The best order of 7 unequal ions in a linear harmonic trap

7 classical particles move on the x axis: 4 of kind A (charge q = 2, trap energy x²), 2 of kind B (charge q = 3, trap energy 1.5x²) and 1 of kind C (charge q = 6, trap energy 3x²). A pair at distance r adds qq′/r. Find the order in the ground state, and enclose its energy E₀.

Bounds, including the cost of other orders, are rounded outwards (lower ones down, upper ones up), and the closest rival's energy down and its slack up. Percentages come from the printed bounds.

Clusters first. Write each trap energy as kx²/2. The k total 20, so Lagrange's identity bounds the trap energy below by Σ_pairs kk′r²/40, and each pair can be minimized alone.
pair | number | energy | best r | minimum
AA | 6 | (1/10)r² + 4/r | 2.714 | 2.2104
AB | 8 | (3/20)r² + 6/r | 2.714 | 3.3156
AC | 4 | (3/10)r² + 12/r | 2.714 | 6.6313
BB | 1 | (9/40)r² + 9/r | 2.714 | 4.9734
BC | 2 | (9/20)r² + 18/r | 2.714 | 9.9469
So E₀ ≥ 91.17. The sum of a triple's three such pair energies has the minimum (certified as below) AAA 7.399 (×4), ABA 9.747 (×12), ACA 16.586 (×6), ABB 12.854 (×4), ACB 21.474 (×8), BCB 27.112 (×1). Each pair lies in 5 triples, and dividing the total by 5 gives E₀ ≥ 99.27. The 35 clusters of 4, divided by 10, give 106.46. The 21 clusters of 5, divided by 10, give 111.97.

In a fixed order each pair energy is convex in x′ − x, so it lies above its tangent at trial positions, a constant force qq′/r². The particles then decouple. With G the net force on one from the others, minimizing kx²/2 − Gx gives E ≥ E_trial − Σ (kx − G)²/(2k) for that whole order. Take AABCBAA at −3.41, −2.39, −1.37, 0, 1.37, 2.39, 3.41. For each later particle, a row gives the distance, the pair energy and the force on that particle.
A₁ | 1.02, 3.92157, 3.845 | 2.04, 2.94118, 1.442 | 3.41, 3.51906, 1.032 | 4.78, 1.25523, 0.263 | 5.8, 0.68966, 0.119 | 6.82, 0.58651, 0.086
A₂ | 1.02, 5.88235, 5.767 | 2.39, 5.02092, 2.101 | 3.76, 1.59574, 0.424 | 4.78, 0.83682, 0.175 | 5.8, 0.68966, 0.119
B₃ | 1.37, 13.13869, 9.59 | 2.74, 3.28467, 1.199 | 3.76, 1.59574, 0.424 | 4.78, 1.25523, 0.263
C₄ | 1.37, 13.13869, 9.59 | 2.39, 5.02092, 2.101 | 3.41, 3.51906, 1.032
B₅ | 1.02, 5.88235, 5.767 | 2.04, 2.94118, 1.442
A₆ | 1.02, 3.92157, 3.845
particle | G | kx | slack
A₁ | −6.787 | −6.82 | 0.00027
A₂ | −4.741 | −4.78 | 0.00038
B₃ | −4.267 | −4.11 | 0.0041
C₄ | 0 | 0 | 0
B₅ | 4.267 | 4.11 | 0.0041
A₆ | 4.741 | 4.78 | 0.00038
A₇ | 6.787 | 6.82 | 0.00027
The rows' pair energies sum to 12.91321 + 14.02549 + 19.27433 + 21.67867 + 8.82353 + 3.92157, and the trap adds 40.31110. The minimum for AABCBAA is therefore in [120.9383, 120.9479].

trial for AABCBAA | lower | upper | gap/E₀
equal spacing 1.1 from −3.3, matched to the equilibrium | 100 | 124 | 20%
equilibrium rounded to 0.1 | 120.78 | 120.97 | 0.16%
equilibrium rounded to 0.01 | 120.9383 | 120.9479 | 0.0079%
equilibrium rounded to 0.001 | 120.947036 | 120.947054 | 1.5×10⁻⁵%
Measured from the final upper bound, the cluster bounds leave 25%, 18%, 12% and 7.4%.

The closest rival, AABCABA, taken at −3.41, −2.39, −1.38, −0.01, 1.21, 2.2, 3.38, has the unbalanced forces 0.016, −0.089, 0.026, 0.015, 0.062, 0.076, −0.086, so it can't go below its energy less its slack, 121.109 − 0.006 = 121.103. Certifying all 54 orders (up to reflection) at their equilibria, in interval arithmetic, took 0.1 s. The table has the lowest 14 and the highest two.
rank | order | spacings | E, at least
1 | AABCBAA | 1.02, 1.02, 1.37, 1.37, 1.02, 1.02 | 120.947051
2 | AABCABA | 1.02, 1.01, 1.37, 1.22, 0.99, 1.17 | 121.109
3 | AAACBBA | 1.01, 0.88, 1.24, 1.36, 1.13, 1.18 | 121.112
4 | AABBCAA | 1.01, 1.00, 1.06, 1.35, 1.34, 1.04 | 121.253
5 | ABACABA | 1.17, 0.99, 1.22, 1.22, 0.99, 1.17 | 121.273
6 | AAABCBA | 1.00, 0.86, 0.93, 1.34, 1.45, 1.20 | 121.346
7 | AABACBA | 1.01, 0.99, 0.93, 1.19, 1.45, 1.20 | 121.370
8 | AACBABA | 1.04, 1.33, 1.34, 0.92, 0.96, 1.16 | 121.482
9 | AACABBA | 1.04, 1.33, 1.19, 0.92, 1.10, 1.17 | 121.495
10 | AAACBAB | 1.01, 0.88, 1.23, 1.35, 0.98, 1.09 | 121.577
11 | AABCAAB | 1.02, 1.01, 1.37, 1.21, 0.85, 1.08 | 121.598
12 | ABAACBA | 1.16, 0.96, 0.80, 1.18, 1.45, 1.19 | 121.624
13 | AAACABB | 1.01, 0.88, 1.23, 1.20, 0.96, 1.24 | 121.700
14 | AAABCAB | 1.00, 0.86, 0.93, 1.34, 1.29, 1.11 | 121.746
53 | BAAAABC | 1.05, 0.80, 0.76, 0.75, 0.88, 1.41 | 125.30
54 | BBAAAAC | 1.21, 0.91, 0.75, 0.74, 0.77, 1.24 | 125.44
The first equilibrium's energy is at most 120.947052. So 120.947051 ≤ E₀ ≤ 120.947052, and the ground state is AABCBAA. Any inequivalent order costs at least 0.16 more, about 0.13% of E₀.